LiB⁷⁺ at a bond length of 3, 4dσ state: a lower bound for an excited state, by cutting at its nodes

An electron moves around two fixed nuclei on the z axis: A, of charge 5, at z = −1.5, and B, of charge 3, at z = 1.5. The boron nucleus is A, not B. The electron's distances are a from A and b from B. In atomic units, without the constant Coulomb energy between A and B,
  H = −∇²/2 + V, with V = −5/a − 3/b.
Use the prolate spheroidal coordinates λ = (a + b)/3 and μ = (a − b)/3, and let p = λ² − μ², so that λ ≥ 1, −1 ≤ μ ≤ 1 and V = 4μ/(3p) − 16λ/(3p). The eigenfunctions with angular momentum 0 about the axis can be taken to be a function of λ times a function of μ. E is the energy of the one with one node in λ and two nodes in μ, named here by its united-atom limit. Numerically, E ≈ −2.24829 (computed). The task is to prove E ≥ −2.26 without a basis set.

On functions of λ and μ, 4.5p(H + 2.26) acts as the sum of
  L = −(λ² − 1)∂²/∂λ² − 2λ∂/∂λ + 10.17λ² − 24λ and
  M = −(1 − μ²)∂²/∂μ² + 2μ∂/∂μ + 6μ − 10.17μ².
Let F be L's eigenvalue with one node, and G be M's with two nodes. If −2.26 is replaced by a higher energy, F + G falls, because p > 0, and it vanishes at E. So the claim is that F + G ≥ 0. Numerically F ≈ −1.092 and G ≈ 1.200, so the two lower bounds can afford to lose 0.108 between them.

To bound an eigenvalue with n nodes, cut the range at any n points. Vanishing there is n conditions, so by the min–max principle the eigenvalue is at least the lowest of the pieces' own lowest eigenvalues, for functions that vanish at the cuts. Nothing is lost if the cuts are at the true nodes. By Barta's inequality, a piece's lowest eigenvalue is at least the infimum of w = Lφ/φ, or Mφ/φ, for any smooth φ that is positive inside it. Take φ to be exp(−S) times a factor that vanishes at the cuts, with separate coefficients in S on each piece. Each round works on one variable, and first tries moving its cuts, if any are free to move. If there are none, or that wins back too little of the loss, it adds a term instead. The terms to try are drawn at random from a short list, with some constants sized from the computed mean of λ on its outermost piece. They are judged by the total over the pieces, since moving the cuts can share out a gain. Optimized values are only computed. The losses come from the printed numbers, as does the final percentage, which is rounded up.

A hydrogen-like 4d orbital with this energy has its radial node at r ≈ 1.41. At that distance from the axis in the midplane, λ = √(1 + 4r²/9), so first cut at λ = 1.4.
On 1 ≤ λ ≤ 1.4, with φ = (1.4 − λ) exp(−αλ),
  w = −α²(λ² − 1) + (2α − 24)λ + 10.17λ² − 2α(λ² − 1)/(1.4 − λ) + 2λ/(1.4 − λ).
The best choice is α ≈ 1.44, for which inf w ≈ −6.0.
On λ ≥ 1.4, with φ = (λ − 1.4) exp(−αλ),
  w = −α²(λ² − 1) + (2α − 24)λ + 10.17λ² + 2α(λ² − 1)/(λ − 1.4) − 2λ/(λ − 1.4).
The best choice is α ≈ 2.32, for which inf w ≈ 2.3.

First cut μ at the nodes of the united atom's spherical harmonic, μ = −0.58 and 0.58. With only μ in S, some piece has no bound (computed), so include μ² too.
On −1 ≤ μ ≤ −0.58, with φ = (−0.58 − μ) exp(−αμ − βμ²),
  w = 2β(1 − μ²) + (6 − 2α)μ − (4β + 10.17)μ² − 2α(1 − μ²)/(−0.58 − μ) − 2μ/(−0.58 − μ) − 4βμ(1 − μ²)/(−0.58 − μ) − (1 − μ²)(α + 2βμ)².
The best choice is α ≈ −0.388 and β ≈ −1.08, for which inf w ≈ −7.9.
On −0.58 ≤ μ ≤ 0.58, with φ = (0.58 + μ)(0.58 − μ) exp(−αμ − βμ²),
  w = 2β(1 − μ²) + (6 − 2α)μ − (4β + 10.17)μ² − (6μ² − 2)/((0.58 + μ)(0.58 − μ)) − 4αμ(1 − μ²)/((0.58 + μ)(0.58 − μ)) − 8βμ²(1 − μ²)/((0.58 + μ)(0.58 − μ)) − (1 − μ²)(α + 2βμ)².
The best choice is α ≈ 0.388 and β ≈ −0.349, for which inf w ≈ 5.0.
On 0.58 ≤ μ ≤ 1, with φ = (μ − 0.58) exp(−αμ − βμ²),
  w = 2β(1 − μ²) + (6 − 2α)μ − (4β + 10.17)μ² + 2α(1 − μ²)/(μ − 0.58) + 2μ/(μ − 0.58) + 4βμ(1 − μ²)/(μ − 0.58) − (1 − μ²)(α + 2βμ)².
The best choice is α ≈ −0.334 and β ≈ −0.452, for which inf w ≈ 3.1.

Round 1. The bounds lose 4.9 on F and 9.1 on G, so work on G. The lowest piece is −1 ≤ μ ≤ −0.58. A piece's level rises as it shrinks, so adjust the cuts numerically, towards equal bounds. Rounded, the new cuts are at μ = −0.831 and 0.338, and inf w on the pieces is 1.071, 1.084 and 1.081.

Round 2. The bounds lose 4.9 on F and 0.13 on G, so work on F. The lowest piece is 1 ≤ λ ≤ 1.4. A piece's level rises as it shrinks, so adjust the cut numerically, towards equal bounds. Rounded, the new cut is at λ = 1.247, and inf w on the pieces is −1.53 and −1.53.

Round 3. The bounds lose 0.44 on F and 0.13 on G, so work on F. An attempt to move the cut gains little. The piece whose bound is furthest below its own computed level is λ ≥ 1.247, where the best S is about 2.48λ, for which w is 6.74, −0.59, −1.52, 3.11 and 35.44 at λ = 1.28, 1.48, 1.87, 2.86 and 4.8. Try another term in S:
  term | inf w on each piece
  λ³ | −1.48, −1.53
  ln(3 + λ) | −1.47, −1.19
  1/(1 + λ) | −1.47, −0.88
On the unbounded piece, λ² or λ³ would send w to −∞, so neither is ever used there, and the last entry in such a row is just the old bound.
Keep 1/(1 + λ), which has the highest total, so that S = αλ + β/(1 + λ).

Round 4. The bounds lose 0.38 on F and 0.13 on G, so work on F. The lowest piece is 1 ≤ λ ≤ 1.247. A piece's level rises as it shrinks, so adjust the cut numerically, towards equal bounds. Rounded, the new cut is at λ = 1.2402, and inf w on the pieces is −1.133 and −1.133.

Round 5. The bounds lose 0.041 on F and 0.13 on G, so work on G. An attempt to move the cuts gains little. The piece whose bound is furthest below its own computed level is −0.831 ≤ μ ≤ 0.338, where the best S is about 0.919μ − 0.66μ², for which w is 4.80, 1.09, 1.40, 1.73 and 1.94 at μ = −0.8, −0.5, −0.2, 0 and 0.2. Try another term in S:
  term | inf w on each piece
  1/(2 + μ) | 1.072, 1.268, 1.082
  ln(1 + μ²) | 1.072, 1.286, 1.082
  μ⁴ | 1.072, 1.237, 1.083
Keep ln(1 + μ²), which has the highest total, so that S = αμ + βμ² + γ ln(1 + μ²).

Round 6. The bounds lose 0.041 on F and 0.13 on G, so work on G. The lowest piece is −1 ≤ μ ≤ −0.831. A piece's level rises as it shrinks, so adjust the cuts numerically, towards equal bounds. Rounded, the new cuts are at μ = −0.832 and 0.355, and inf w on the pieces is 1.168, 1.166 and 1.163.

The bounds are now about −1.133 and 1.163, whose sum is safely positive. So it is enough to prove F ≥ −1.15 and G ≥ 1.15. On each piece, try subsets of the terms, and keep the fewest that leave room for rounding. Round their coefficients one at a time, optimizing the rest again. With these rounded coefficients, each piece's inequality is one for a polynomial on an interval, and is proved by Bernstein subdivision:
  1 ≤ λ ≤ 1.2402: φ = (1.2402 − λ) exp(−S) with S = 2.76λ + 2.3/(1 + λ) gives w ≥ −1.15
  λ ≥ 1.2402: φ = (λ − 1.2402) exp(−S) with S = 2.843λ + 2.7/(1 + λ) gives w ≥ −1.15
  −1 ≤ μ ≤ −0.832: φ = (−0.832 − μ) exp(−S) with S = −2.71 ln(1 + μ²) gives w ≥ 1.15
  −0.832 ≤ μ ≤ 0.355: φ = (0.832 + μ)(0.355 − μ) exp(−S) with S = 0.92μ − 0.33μ² − 0.4 ln(1 + μ²) gives w ≥ 1.15
  0.355 ≤ μ ≤ 1: φ = (μ − 0.355) exp(−S) with S = 0.04μ − 0.58μ² gives w ≥ 1.15
Hence F + G ≥ 0, and E ≥ −2.26, which is within 0.53% of the computed E.